Order of two Bloch levels at U in an orthorhombic lattice with space group Pnna

A particle in the infinite continuum has H = −∇² + V, with

V = −5 C₁ + 4 C₂ − 3 C₃
C₁ = cos x sin y sin z
C₂ = sin 2x sin y
C₃ = cos 2x cos y cos z

The coordinates are the phases bᵢ·r of the cell's reciprocal basis, so ∇² = ∂x² + 1.5∂y² + 2∂z², with energies in units of ħ²b₁²/2m. Reciprocal vectors G = (h, j, l) have integer entries, and |G|² = h² + 1.5j² + 2l².

At Bloch vector k = (1/2, 0, 1/2), sector A is even under (x, y, z) → (−x + π, y + π, −z + π), and odd under (−x, −y, −z). Sector B is even under (x + π, −y + π, z + π), and odd under (−x, −y, −z). Bound their lowest levels, E_A and E_B, and Δ = E_B − E_A.

Bounds are rounded outwards (lower ones down, upper ones up), and each term in a sum's upper bound is rounded up. Percentages and bounds on Δ come from the printed numbers.

Term by term V ≥ −(5×1 + 4×1 + 3×1) = −12, and subdividing the cell proves V ≥ v = −7.86.

Sector A has symmetrized waves of kinetic energy 0.75, 2.25, 2.25, …, of which ten are needed.

function | kinetic energy t | mean square
f₁ = sin(x/2 + z/2) | 0.75 | 1/2
f₂ = cos(x/2 + z/2) sin y | 2.25 | 1/4
f₃ = sin(3x/2 + z/2) cos y | 4.25 | 1/4
f₄ = cos(3x/2 − z/2) sin y | 4.25 | 1/4
f₅ = cos(x/2 − 3z/2) sin y | 6.25 | 1/4
f₆ = cos(5x/2 + z/2) sin y | 8.25 | 1/4
f₇ = sin(5x/2 − z/2) cos y | 8.25 | 1/4
f₈ = cos(3x/2 + 3z/2) sin y | 8.25 | 1/4
f₉ = sin(3x/2 − 3z/2) cos y | 8.25 | 1/4
f₁₀ = sin(5x/2 + 3z/2) cos y | 12.25 | 1/4

C₁f₁ = (1/4) f₂ + (1/4) f₄ − (1/4) f₅ − (1/4) f₈
C₂f₁ = (1/2) f₄ − (1/2) f₆
C₃f₁ = −(1/4) f₃ + (1/4) f₇ − (1/4) f₉ + (1/4) f₁₀
Vf₁ = −1.25 f₂ + 0.75 f₃ + 0.75 f₄ + 1.25 f₅ − 2 f₆ − 0.75 f₇ + 1.25 f₈ + 0.75 f₉ − 0.75 f₁₀

So f₁ has energy θ = 0.75, and squared couplings (after normalization) w₂ = 1.25²/2 = 0.78125, w₃ = 0.75²/2 = 0.28125, w₄ = 0.75²/2 = 0.28125, w₅ = 1.25²/2 = 0.78125, w₆ = 2²/2 = 2, w₇ = 0.75²/2 = 0.28125, w₈ = 1.25²/2 = 0.78125, w₉ = 0.75²/2 = 0.28125 and w₁₀ = 0.75²/2 = 0.28125. W = V − v is nonnegative with mean 7.86 in f₁, so Cauchy–Schwarz gives W ≥ |Wf₁⟩⟨Wf₁|/⟨f₁, Wf₁⟩ (Aronszajn). This rank-one term lifts the lowest level of −∇² + v from −7.11 to at least E, for any E between that and the next level, −5.61, at which Σ w/(t + v − E) ≤ 7.86²/(E + 7.11) − 7.86. At E = −5.64 the left side is 0.78125/0.03 + 0.5625/2.03 + 0.78125/4.03 + 3.34375/6.03 + 0.28125/10.03 ≤ 26.042 + 0.278 + 0.194 + 0.555 + 0.029 = 27.098 and the right is at least 34.166, so E_A ≥ −5.64. V averages 0 in f₂, so f₁ + u f₂ has energy (0.75 − 1.25 u + 1.125 u²)/(1 + 0.5 u²), and u = 0.65 gives E_A ≤ 0.35.

Sector B starts at t = 0.75, 2.25, 2.25, …, of which ten are needed.

function | t | mean square
g₁ = sin(x/2 − z/2) | 0.75 | 1/2
g₂ = cos(x/2 − z/2) sin y | 2.25 | 1/4
g₃ = cos(3x/2 + z/2) sin y | 4.25 | 1/4
g₄ = sin(3x/2 − z/2) cos y | 4.25 | 1/4
g₅ = cos(x/2 + 3z/2) sin y | 6.25 | 1/4
g₆ = sin(5x/2 + z/2) cos y | 8.25 | 1/4
g₇ = cos(5x/2 − z/2) sin y | 8.25 | 1/4
g₈ = sin(3x/2 + 3z/2) cos y | 8.25 | 1/4
g₉ = cos(3x/2 − 3z/2) sin y | 8.25 | 1/4
g₁₀ = sin(5x/2 − 3z/2) cos y | 12.25 | 1/4

C₁g₁ = −(1/4) g₂ − (1/4) g₃ + (1/4) g₅ + (1/4) g₉
C₂g₁ = (1/2) g₃ − (1/2) g₇
C₃g₁ = −(1/4) g₄ + (1/4) g₆ − (1/4) g₈ + (1/4) g₁₀
Vg₁ = 1.25 g₂ + 3.25 g₃ + 0.75 g₄ − 1.25 g₅ − 0.75 g₆ − 2 g₇ + 0.75 g₈ − 1.25 g₉ − 0.75 g₁₀

Here θ = 0.75, and w₂ = 1.25²/2 = 0.78125, w₃ = 3.25²/2 = 5.28125, w₄ = 0.75²/2 = 0.28125, w₅ = 1.25²/2 = 0.78125, w₆ = 0.75²/2 = 0.28125, w₇ = 2²/2 = 2, w₈ = 0.75²/2 = 0.28125, w₉ = 1.25²/2 = 0.78125 and w₁₀ = 0.75²/2 = 0.28125. Now W has mean 7.86, and E = −5.64 lies between −7.11 and −5.61. The sum is 0.78125/0.03 + 5.5625/2.03 + 0.78125/4.03 + 3.34375/6.03 + 0.28125/10.03 ≤ 26.042 + 2.741 + 0.194 + 0.555 + 0.029 = 29.561, against 7.86²/1.47 − 7.86 ≥ 34.166, so E_B ≥ −5.64. V averages 0 in g₃, so g₁ + u g₃ has energy (0.75 + 3.25 u + 2.125 u²)/(1 + 0.5 u²), and u = −0.7 gives E_B ≤ −0.38.

So far −5.99 ≤ Δ ≤ 5.26, which leaves the order open. Now let P project on a sector's n functions of least kinetic energy, listed above or not. Ritz's upper bound ignores the rest. Schur's lower bound keeps the couplings to them, but lowers V to −7.86 among them. Aronszajn's lowers W = V + 7.86 ≥ 0 to WP(PWP)⁻¹PW, and also bounds the second level, which Temple's inequality needs.

sector | n | Ritz (upper) | Schur | Aronszajn | Temple | (upper − best lower)/splitting | time
A | 1 | 0.75 | −5.76 | −5.64 | no bound | 3809% | 4 ms
A | 3 | 0.35 | −5.95 | −5.16 | no bound | 3284% | 4 ms
A | 7 | −0.38 | −2.99 | −2.47 | no bound | 1246% | 5 ms
A | 17 | −0.96 | −1.93 | −1.71 | −6.18 | 447% | 7 ms
A | 41 | −1.303 | −1.365 | −1.358 | −1.758 | 33% | 10 ms
A | 94 | −1.3411 | −1.3440 | −1.3438 | −1.3815 | 1.6% | 27 ms
A | 216 | −1.343330 | −1.343346 | −1.343346 | −1.343751 | 0.0095% | 0.1 s
A | 293 | −1.3433425 | −1.3433438 | −1.3433437 | −1.3433830 | 0.00072% | 0.2 s
B | 1 | 0.75 | −5.85 | −5.64 | no bound | 3809% | 4 ms
B | 3 | 0.35 | −5.21 | −5.12 | no bound | 3260% | 4 ms
B | 7 | −0.71 | −3.03 | −2.51 | no bound | 1073% | 4 ms
B | 17 | −1.31 | −1.73 | −1.65 | −2.85 | 203% | 6 ms
B | 41 | −1.457 | −1.541 | −1.532 | −1.873 | 45% | 10 ms
B | 94 | −1.5096 | −1.5116 | −1.5115 | −1.5298 | 1.1% | 22 ms
B | 216 | −1.511114 | −1.511125 | −1.511125 | −1.511316 | 0.0066% | 86 ms
B | 293 | −1.5111221 | −1.5111234 | −1.5111234 | −1.5111525 | 0.00077% | 0.3 s

Hence −0.1677809 ≤ Δ ≤ −0.1677784, and B is lower. Among all the levels at this k (uncertified), E_A is shared by bands 3 and 4 and E_B is shared by bands 1 and 2.

First-order perturbation theory gives Δ = 0, missing the splitting. Second order gives 0.75 − 0.78125/1.5 − 0.5625/3.5 − 0.78125/5.5 − 3.34375/7.5 − 0.28125/11.5 ≈ −0.544 for A, which is provably too high, by about 476% of |Δ|. For B it gives 0.75 − 0.78125/1.5 − 5.5625/3.5 − 0.78125/5.5 − 3.34375/7.5 − 0.28125/11.5 ≈ −1.972, which is provably too low, by about 275% of |Δ|.

Against E_A ≈ −1.343, at n = 7 the Ritz value, −0.381, is 0.962 too high and the Schur bound, −2.985, is 1.642 too low. The omitted part of the state has mean kinetic energy 8.2 and mean potential −2.9 (uncertified), where the bound assumes −7.86. Giving every omitted function the least of their kinetic energies, 6.25, makes the Schur bound −3.822, which multiplies its error by 1.5. Using the floor −12 instead makes the Schur bound −6.138, which multiplies its error by 2.9.